First stop band of a dielectric stack of three layers

An infinite stack of period 1 has thicknesses d = 0.1, 0.3 and 0.6 and permittivities ε = 16, 6 and 9. Let ν be the period over the vacuum wavelength, and λ = (2πν)². At normal incidence −(p u′)′ = λ w u, with p = 1 and w = ε. Bound the edges ν₁ and ν₂ of the first gap.

Bounds are rounded outwards (lower ones down, upper ones up). Percentages come from the printed numbers, and those after “at least” are rounded down.

The edges are the two lowest antiperiodic eigenvalues λⱼ = 1/xⱼ, and by Hadamard's theorem the period's transfer matrix has (2 + tr T)/4 = Π(1 − λxⱼ). A layer with r = d/p, m = wd and φ² = λrm multiplies (u, pu′) by [[cos φ, r sin φ/φ], [−λm sin φ/φ, cos φ]]. The running product T is a power series with exact rational coefficients, shown here cut short and rounded:

through layer | r | m | T₁₁ | T₁₂ | T₂₁ | T₂₂
1 | 0.1 | 1.6 | 1 − 0.08λ + 0.0010667λ² | 0.1 − 0.0026667λ | −1.6λ + 0.042667λ² | 1 − 0.08λ + 0.0010667λ²
2 | 0.3 | 1.8 | 1 − 0.83λ + 0.090817λ² | 0.4 − 0.080667λ | −3.4λ + 0.78067λ² | 1 − 0.53λ + 0.055817λ²
3 | 0.6 | 5.4 | 1 − 4.49λ + 3.4428λ² | 1 − 1.3707λ | −8.8λ + 13.687λ² | 1 − 4.31λ + 2.9538λ²

The full, unrounded product has
(2 + tr T)/4 ≈ 1 − 2.2 λ + 1.599158 λ² − 0.4617469 λ³ + 0.07121213 λ⁴ − 0.006824403 λ⁵ + …

The xⱼ are the Green's operator's eigenvalues, all positive, and Newton's identities give its traces sₙ = Σ xⱼⁿ:
s₁ = Σr Σm/4 = 1×8.8/4 = 2.2
s₂ ≈ 2.2 s₁ − 1.599158 × 2 ≈ 1.641684
s₃ ≈ 2.2 s₂ − 1.599158 s₁ + 0.4617469 × 3 ≈ 1.478798
s₄ ≈ 2.2 s₃ − 1.599158 s₂ + 0.4617469 s₁ − 0.07121213 × 4 ≈ 1.359038
s₅ ≈ 2.2 s₄ − 1.599158 s₃ + 0.4617469 s₂ − 0.07121213 s₁ + 0.006824403 × 5 ≈ 1.260550

Since x₁ ≤ s₁, ν₁ ≥ 0.107 (Lyapunov, Krein). The ratio sₙ/sₙ₋₁ bounds x₁ from below, being a weighted mean of the xⱼ. Likewise the roots of (s₃ − xs₂)(s₅ − xs₄) = (s₄ − xs₃)² are Ritz values, and bound x₁ and x₂ from below. From these s₂ to s₅, x² − 1.34822x + 0.386617 ≈ 0, so x₁ ≥ 0.93450 and x₂ ≥ 0.413. Each leaves less of s₅ for the other: x₁⁵ + x₂⁵ ≤ s₅, with x₂ ≤ x₁, gives x₁ ≤ 1.04540 and x₂ ≤ 0.887. The exact traces confirm all four. Without rounding, in terms of ν = 1/(2π√x), and ending at other traces, against a true gap of about 0.01639 (uncertified, from the roots of 2 + tr T):

last trace | ν₁ | ν₂ | share of the gap proved
1 | ≥ 0.107 | ≥ 0.151 | none
2 | [0.140, 0.185] | ≥ 0.167 | none
3 | [0.149, 0.168] | ≥ 0.167 | none
4 | [0.153, 0.166] | [0.168, 0.543] | 12.2%
5 | [0.1556, 0.1647] | [0.169, 0.248] | 26.2%
6 | [0.1589, 0.1623] | [0.172, 0.186] | 59.2%
7 | [0.16038, 0.16082] | [0.1760, 0.1779] | 92.6%
8 | [0.160563, 0.160609] | [0.17684, 0.17709] | 99.0%
9 | [0.1605820, 0.1605868] | [0.176956, 0.176987] | 99.9%

Nine traces take 14 ms and forbid 0.1605868 < ν < 0.176956, a band 9.7% as wide as its central frequency. By their upper bounds, the two edges supply at least 44% and 36% of s₁, and 64% and 35% of s₃. The travel time is Σ√(rm) ≈ 0.400 + 0.735 + 1.80, so Bragg's condition gives ν ≈ 0.170, inside the gap.